Heat-bath dynamics of the paths of a 3-state Markov chain

A doubly infinite sequence of the letters a, b, c is a stationary Markov chain, whose transition matrix is [[2,2,0], [1,1,2], [0,3,1]]/4. At rate 1 each site is redrawn given all the others. Bound the generator's gap Δ in equilibrium.

All bounds are rounded outwards (lower ones down, upper ones up). The percentage width comes from the printed bounds, as does the percentage after “at least”, which is rounded down.

Minus the generator is H = Σhᵢ, with projectors hᵢ = 1 − (conditional average over site i). In each context, with a dot for that site, the odds of a:b:c are
2:1:0 in a·a a·b b·a
2:1:6 in b·b
0:1:1 in b·c c·b
0:6:1 in c·c
Elsewhere its value is forced.
The moves connect all fillings of 2 or more sites, so only constants are invariant.

Path coupling gives Δ ≥ κ if a one-site difference between two copies always heals faster, by κ, than it spreads. The same update rule extends to forbidden configurations, so the copies may pass through those. The difference heals at rate 1, and spreads at the total variation by which it shifts a neighbour's law. When the site beyond is a, b, c, that is:
difference | either side | worst total
a/b | 0, 2/3, 1/2 | 4/3
a/c | 2/3, 2/3, 1/7 | 4/3
b/c | 2/3, 7/18, 5/14 | 4/3
So κ = 1 − 4/3 = −1/3, which fails.

On 2 free sites (in parentheses) between fixed ones, the slowest blocks of H are
a(aa,ab,ba,bb,bc)b (and 1 more with this spectrum): [[6,−3,−3,0,0], [−6,9,0,−3,0], [−6,0,13,−1,−6], [0,−6,−2,14,−6], [0,0,−2,−1,3]]/9, eigenvalues 0, 1/3, 1, 5/3, 2
a(ab,bb,bc)c (and 1 more with this spectrum): [[2,−2,0], [−4,7,−3], [0,−3,3]]/6, characteristic polynomial x(3x² − 6x + 2), eigenvalues 0, (3 − √3)/3, (3 + √3)/3
b(aa,ab,ba,bb,bc,cb,cc)b: [[12,−6,−6,0,0,0,0], [−12,26,0,−2,0,−12,0], [−12,0,26,−2,−12,0,0], [0,−4,−4,32,−12,−12,0], [0,0,−4,−2,15,0,−9], [0,−4,0,−2,0,15,−9], [0,0,0,0,−9,−9,18]]/18, characteristic polynomial x(x − 2)²(18x² − 31x + 9)(18x² − 41x + 19), eigenvalues 0, (31 − √313)/36, (41 − √313)/36, (31 + √313)/36, (41 + √313)/36, …

A short certificate, checked exactly, is M = 0.5{h₁,h₂} + 0.5{h₂,h₃} + {h₁,h₃} + ΣᵢΣ_P aᵢ(P) Pᵢ ≥ 0, where h = ΣP, with one projector P for each context:
context | a₁, a₂, a₃ | 1 − Σa
a·a | 0.2, 0.55, 0.16 | 0.09
a·b | 0.3, 0.4, 0.21 | 0.09
b·a | 0.2, 0.4, 0.31 | 0.09
b·b | 0.22, 0.47, 0.22 | 0.09
b·c | 0.2, 0.5, 0.21 | 0.09
c·b | 0.2, 0.54, 0.17 | 0.09
c·c | 0.4, 0.1, 0.41 | 0.09
The anticommutators have total weight 1 at each distance up to 2, as in H², and farther terms commute and have products ≥ 0. So the translates of M add up to at most H² − 0.09H, and Δ ≥ 0.09.

The transfer matrix on a, b, c is [[2,2,0], [1,1,2], [0,3,1]]/4. From (x − 1)(16x² − 3) = 0 its top eigenvalue is 1, with left vector (3, 6, 4) and right (1, 1, 1). So P(aa) = 3/26, P(ab) = 3/26, P(ba) = 3/26, P(bb) = 3/26, P(bc) = 3/13, P(cb) = 3/13, P(cc) = 1/13.

Upper bounds. A test function Σₓe^(ikx)uₓ gives Δ ≤ f/S, its Dirichlet form over its variance, per site. Below, [w] is 1 where the string w occurs and 0 elsewhere. For u = [a] at k = 0, f sums probability × rate × |change|² over one direction of each move that contributes: a(b→a)a 3/104 × 2/3 × 1; a(b→a)b 3/104 × 2/3 × 1; b(b→a)a 3/104 × 2/3 × 1; b(b→a)b 3/104 × 2/9 × 1; b(c→a)b 9/52 × 2/9 × 1. S is the Fourier sum of the covariances at all distances. The best few distinct bounds from each length of string, with k the best multiple of π/2 or π/3 for each u:
u | mean | covariance at distance 0, 1, … | k | S | f | Δ ≤
[a] | 3/13 | 30/169, 21/338, 45/1352 | 0 | 906/2197 | 4/39 | 0.249
[b] | 6/13 | 42/169, −33/338, 63/1352 | π | 102/169 | 43/273 | 0.261
[a] − [c] | −1/13 | 90/169, 63/338, 135/1352 | 0 | 2718/2197 | 85/273 | 0.252
[b] − [c] | 2/13 | 126/169, −99/338, 189/1352 | π | 306/169 | 10/21 | 0.263
[aa] | 3/26 | 69/676, 15/338, 21/1352 | 0 | 2193/8788 | 3/26 | 338/731
[bc] | 3/13 | 30/169, −9/169, 45/1352 | π | 66/169 | 69/364 | 299/616
[bcb] | 9/52 | 387/2704, −81/2704, 189/5408 | π | 873/2704 | 15/104 | 130/291
[cbc] | 3/26 | 69/676, −9/676, 81/2704 | π | 141/676 | 12/91 | 208/329
Optimizing u on 2, 3, 4, 5, 6 sites (4, 10, 24, 58, 140 parameters, 0.1 s) gives Δ ≤ 0.227, 0.1998, 0.1989, 0.1988, 0.1987 at k = 0.

Lower bounds. Let εₘ be the least nonzero level of m consecutive terms with the worst fixed boundary. Terms more than 1 apart commute, so their products are ≥ 0, and ‖h‖ ≤ 1. Squaring the block and adding its translates, as Knabe did, then gives Δ ≥ (mεₘ − 1)/(m − 1). Gosset and Mozgunov's weights j(m + 1 − j) on the terms give (28/27)(ε₆ − 3/28) at m = 6. More flexibly, a semidefinite program makes Σᵢⱼhᵢhⱼ/(m − |i − j|) − γΣhᵢ/m + Y⊗1 − 1⊗Y ≥ 0 on the block, where Y acts on the excited states of m − 1 terms, within each class of strings that they connect. Over all translates Y cancels and only distant products are missing, so H² ≥ γH and Δ ≥ γ.
m | largest matrix | εₘ ≥ | that boundary | Knabe | Gosset–Mozgunov | unknowns in Y | γ | seconds
2 | 7 | 1/3 | a…b | none | none | 9 | fails (≈ −0.30) | 0.02
3 | 17 | 0.2594 | a…a | none | none | 79 | 0.137 | 0.04
4 | 41 | 0.2516 | a…b | 0.00213 | 0.0614 | 528 | 0.1938 | 0.2
5 | 99 | 0.2274 | a…a | 0.0342 | 0.0924 | 3244 | 0.1968 | 6
6 | 239 | 0.2251 | a…a | 0.0701 | 0.122 | – | not run | 0.09

What mattered at m = 4. Each version of that inequality is limited by a worst block state (uncertified), whose products at distance 0, 1, … add up to about the best γ, in units of its energy. With Y = 0 it has 17, 33, 33, 17% of its energy on successive terms (averaged over degenerate states), whereas Y forces equal shares.
version | % of its energy in the leading contexts | products by distance | γ
Y = 0 | b·b: 48, a·a: 23, a·b: 11, b·a: 11, the rest: 7 | 1.0000, −1.0483, 0.0874, 0.0002 | 0.0393
no products beyond distance 1 | b·b: 52, a·a: 22, a·b: 11, b·a: 11, the rest: 4 | 1.000, −1.049 | none
full | b·b: 51.2, a·a: 17.8, a·b: 12.5, b·a: 12.5, the rest: 6.0 | 1.000, −0.906, 0.097, 0.002 | 0.1938

So 0.1968 ≤ Δ ≤ 0.1987, a width of 0.96% of the upper bound. The level ε₆ exceeds Δ by at least 13%.